Bosons at fillings 1/2, 2 and 4 of the lowest Landau level, with V₀ = 1, V₂ = 0.2 and V₄ = 1

Spinless bosons on the infinite plane are confined to the lowest Landau level, with ν particles per flux quantum. A pair with relative angular momentum m costs Vₘ, with V₀ = 1, V₂ = 0.2 and V₄ = 1, and all others zero. We bound e, the least energy per particle, in this projected model.

Bounds are rounded outwards: lower ones down, and upper ones (the trial states' energies) up. Gaps and percentages come from the printed numbers.

The guiding centres Rⱼ have a structure factor s = ⟨|Σⱼ exp(ik·Rⱼ)|²⟩/N ≥ 0, averaged over angles and without the mean density's peak. Write x = k² and [f] = ∫s f exp(−x/2) dx. A particle has on average aₘ = 2ν − 2(−1)ᵐ + [Lₘ] ≥ 0 partners of relative angular momentum m, with Laguerre's Lₘ(x). The statistics make aₘ = 0 for odd m. With U = L₀ + 0.2L₂ + L₄ = 11/5 − (22/5)x + (31/10)x² − (2/3)x³ + (1/24)x⁴, e = ½ΣVₘaₘ = 2.2ν − 2.2 + [U]/2. Since s ≥ 0, any W ≤ U has [W] ≤ [U]. A certificate is a W whose moment the constraints bound from below. Interval arithmetic proves each inequality for all x > 0.

ν = 1/2.
W = 0.407L₀ − 0.336L₁ − 0.1L₃ + 0.948L₄ − 0.015L₅ + 0.003L₇ = 0.907 − 3.102x + 5.301x²/2 − 3.647x³/6 + 0.978x⁴/24 − 0.048x⁵/120 + 0.021x⁶/720 − 0.003x⁷/5040 ≤ U

x | 0.5 | 1 | 2 | 2.7 | 4 | 7.9 | 10 | 15
U | 0.694 | 0.275 | 1.133 | 2.011 | 2.200 | −5.490 | 18.20 | 493
W | −0.055 | −0.112 | 1.083 | 2.009 | 2.138 | −5.506 | 17.82 | 489

So [W] = 3.606 − 1.814ν + 0.407a₀ + 0.948a₄, and e ≥ −1.1 + 1.3495 = 0.2495.

ν = 2.
W = −0.46L₁ − 0.07L₃ + 0.97L₄ = 0.44 − 3.21x + 5.61x²/2 − 3.81x³/6 + 0.97x⁴/24 ≤ U

x | 0.5 | 1 | 2 | 4.5 | 8.9 | 15
U | 0.694 | 0.275 | 1.133 | 1.511 | 0.038 | 493
W | −0.541 | −0.560 | 0.807 | 1.505 | −0.017 | 486

So [W] = 3 − 0.88ν + 0.97a₄, and e ≥ 2.2 + 0.62 = 2.82.

ν = 4. Use the same certificate.

So [W] = 3 − 0.88ν + 0.97a₄, and e ≥ 6.6 − 0.26 = 6.34.

From above, a condensate with one vortex in each cell of area 2π has e = νΣU(G²) exp(−G²/2), over all reciprocal vectors. The triangular lattice's first shells, of six each, have G² = 4π/√3 times 1, 3 and 4, where U = −5.696, 3852 and 15750. The table sums all shells, unrounded. Laughlin's 1/p state has aₘ = 0 for m < p, so its energy is at most the largest that the constraints then allow.

State | ν = 1/2 | ν = 2 | ν = 4
triangular vortex lattice | 0.887 | 3.55 | 7.10
square vortex lattice | 1.437 | 5.75 | 11.50
Laughlin fluid | 2.747 (1/2) | – | –
domains of Laughlin's 1/2 and a vortex lattice | – | 3.95 (lattice at ν = 9/4) | –

Optimized lower bounds follow, first from the pair constraints up to a given m, and last with one group of them left out.

Constraints | ν = 1/2 | ν = 2 | ν = 4 | Time
m ≤ 4 | 0.215 | 2.83 | 6.35 | 0.02 s
m ≤ 5 | 0.215 | 2.83 | 6.35 | 0.03 s
m ≤ 7 | 0.256 | 2.86 | 6.40 | 0.03 s
m ≤ 11 | 0.268 | 2.86 | 6.40 | 0.04 s
m ≤ 15 | 0.269 | 2.86 | 6.40 | 0.05 s
m ≤ 19 | 0.270 | 2.86 | 6.40 | 0.06 s
m ≤ 19 without the statistics' zeros | 0 | 1.58 | 4.74 | –
m ≤ 19 without aₘ ≥ 0 | −2.025 | 0.35 | 3.51 | –

With gaps relative to the best trial energy:
At ν = 1/2, 0.270 ≤ e ≤ 0.887 (70%).
At ν = 2, 2.86 ≤ e ≤ 3.55 (19%).
At ν = 4, 6.40 ≤ e ≤ 7.10 (9.9%).

The first amplitudes at the relaxations' optima are uncertified, and 0 means under 0.0005.

m | 0 | 2 | 4 | 6
ν = 1/2: aₘ with pair constraints | 0 | 2.70 | 0 | 6.71
in the best trial state | 1.16 | 3.07 | 0 | 4.29
ν = 2: aₘ with pair constraints | 3.10 | 13.15 | 0 | 17.60
in the best trial state | 4.64 | 12.26 | 0 | 17.14
ν = 4: aₘ with pair constraints | 7.74 | 25.41 | 0 | 34.93
in the best trial state | 9.28 | 24.53 | 0 | 34.28